The kinetic energy of 1,4-dihydropyrazine from energy bounds alone

1,4-Dihydropyrazine, C₄H₆N₂, is the planar ring NH–CH–CH–NH–CH–CH, numbered 1 to 6 in that order. The ring atoms lie on a circle in the yz plane, with z pointing from its centre to N1 and numbers increasing from +z towards +y, and outside bonds are radial. Its bonds, and their symmetric copies, are N1–C2 = 1.41, C2–C3 = 1.35, N–H = 1.01 and C–H = 1.09 Å. Ĥ is the Coulomb Hamiltonian of 8 π electrons (36 more are frozen) in 6 orbitals: π₁² π₂² π₃² π₄² of Hartree–Fock (RHF) in cc-pVDZ, and the 2 virtual π combinations closest to the STO-3G space. Its rounded integrals define a finite-basis problem, not the continuum one. Energies are in mEh, with totals counted from E(RHF) = −263.808 Eh. The Fock levels are π₁ −551 (25% each on N1 and N4), π₂ −456 (42% each on N1 and N4), π₃ −362, π₄ −208 (25% each on N1 and N4), π₅ 277 and π₆ 390. Percentages are uncertified weights of orbitals on atoms and, below, of vectors in excitations i → a of the RHF determinant (only the largest are listed).

ψ is the lowest of 33 ¹Ag states (in D₂h), and A is the kinetic energy, ½Σp² over the 8 active electrons (in Eh). Operators are projected on these states. Enclose ⟨A⟩ in ψ from the concavity of the lowest energy of Ĥ + λA, using a sharp floor under the second level and these trial states, found anew at each λ in fixed orbitals: Ritz vectors in the Hartree–Fock determinant's Krylov spaces. Bounds are rounded outwards. Widths are taken from the printed bounds; other table entries, intermediate steps and diagnostics use unrounded values.

As exceptions, the worked example's bounds on ⟨A⟩, its δ, each λ* and ratios quoted in the text come from the printed numbers. The Ritz bound U is rounded up, and Temple's L down.

Shell by shell, RHF gives 2×1.163 (π₁) + 2×1.519 (π₂) + 2×1.071 (π₃) + 2×1.584 (π₄) ≈ 10.67. A's spectrum lies between A₋ = 10.39 and A₊ = 15.55. With ψ as a trial state, the lowest ¹Ag level of Ĥ + λ(A − 10.67) obeys E₀(λ) ≤ E₀(0) + λ(⟨A⟩ − 10.67). So ⟨A⟩ is enclosed by a Ritz bound U ≥ E₀(0) and Temple's L = E − σ²/(β − E) ≤ E₀(±λ), where E and σ are a trial state's mean energy and spread. β is the second level (at λ = 0, 55% π₄² → π₅²) rounded down, and is proved by an untimed Cholesky factorization after lifting the lowest state. λ is in mEh per Eh.

Krylov 4 (4 functions) has U = −52.347. At λ = 20, L = −49.8086 − 12.599²/(345 + 49.8086) ≈ −50.211, so ⟨A⟩ ≥ 10.67 + (−50.211 + 52.347)/20 ≈ 10.776. At λ = −20, L = −55.5712 − 14.113²/(283 + 55.5712) ≈ −56.160, so ⟨A⟩ ≤ 10.67 + (−52.347 + 56.160)/20 ≈ 10.861.
λ | E | σ | β | L | ⟨A⟩
−100 | −77.487 | 19.3 | 141 | −79.192 | ≤ 10.939
−50 | −61.901 | 15.7 | 233 | −62.738 | ≤ 10.878
−20 | −55.571 | 14.1 | 283 | −56.160 | ≤ 10.861
−10 | −53.868 | 13.7 | 299 | −54.398 | ≤ 10.876
−5 | −53.086 | 13.5 | 307 | −53.589 | ≤ 10.919
0 | −52.348 | 13.3 | 315 | −52.827 | –
5 | −51.652 | 13.1 | 323 | −52.109 | ≥ 10.717
10 | −50.998 | 12.9 | 330 | −51.436 | ≥ 10.761
20 | −49.809 | 12.6 | 345 | −50.211 | ≥ 10.776
50 | −47.111 | 12.0 | 387 | −47.443 | ≥ 10.768
100 | −45.064 | 11.9 | 450 | −45.350 | ≥ 10.739

Summed over excited states, the uncertified curvature −E₀″(0) is χ = 2×0.504²/558 (54% π₂ → π₆) + 2×0.372²/698 (29% π₄² → π₆²) + 2×0.253²/824 (37% π₃² → π₅²) + 2×0.193²/886 (31% π₃ π₄ → π₅ π₆) + … ≈ 0.00173. If the uncertainty δ = U − L(0) = 0.480 and χ stayed constant, ±λ would give a width of 2δ/λ + χλ, which is least, 0.082, at λ* = √(0.960/0.00173) ≈ 24. Of the actual 0.085, rounding aside, about 41% comes from curvature, 37% from the errors of L and the rest from the error of U. Upper bounds E cannot replace L: doing so at λ = ±1 would claim [10.81249, 10.81420], and miss the true 10.81491.

For each trial space, trying round λ in a range set by λ*, the excitation gap and A's spread, and with the width in units of 0.142, the distance from RHF's 10.673 to the uncertified true 10.815:
trial | dimension | ms each | δ | λ* | best λ tried | lower | upper | width
RHF | 1 | <0.1 | 130 | 390 | 500, −100 | A₋ | 13.8 | 24
Krylov 2 | 2 | 0.1 | 16 | 140 | 200, −50 | 10.64 | 11.39 | 5.3
Krylov 4 | 4 | 0.2 | 0.48 | 24 | ±20 | 10.776 | 10.861 | 0.60
Krylov 6 | 6 | 0.3 | 0.012 | 3.7 | ±5 | 10.808 | 10.822 | 0.099
Krylov 8 | 8 | 0.3 | 0.0012 | 1.2 | ±1 | 10.8128 | 10.8170 | 0.030

From Krylov 4 to Krylov 8, δ shrinks 400-fold and the width 20-fold. The RHF value, 10.67345, is first excluded by Krylov 4, and Krylov 8 proves that correlation in this space raises ⟨A⟩ by 0.1393 to 0.1436 Eh. Of the uncertified shift, 0.142, changes of occupation (chiefly π₁ −0.016, π₃ −0.064, π₄ −0.056, π₅ +0.076 and π₆ +0.061) supply 0.125. The other 0.017 is off-diagonal, A_pq times the density matrix, with its largest terms from π₁–π₄ (2×0.363×0.0268 ≈ 0.019) and π₂–π₆ (2×0.379×(−0.00398) ≈ −0.0030).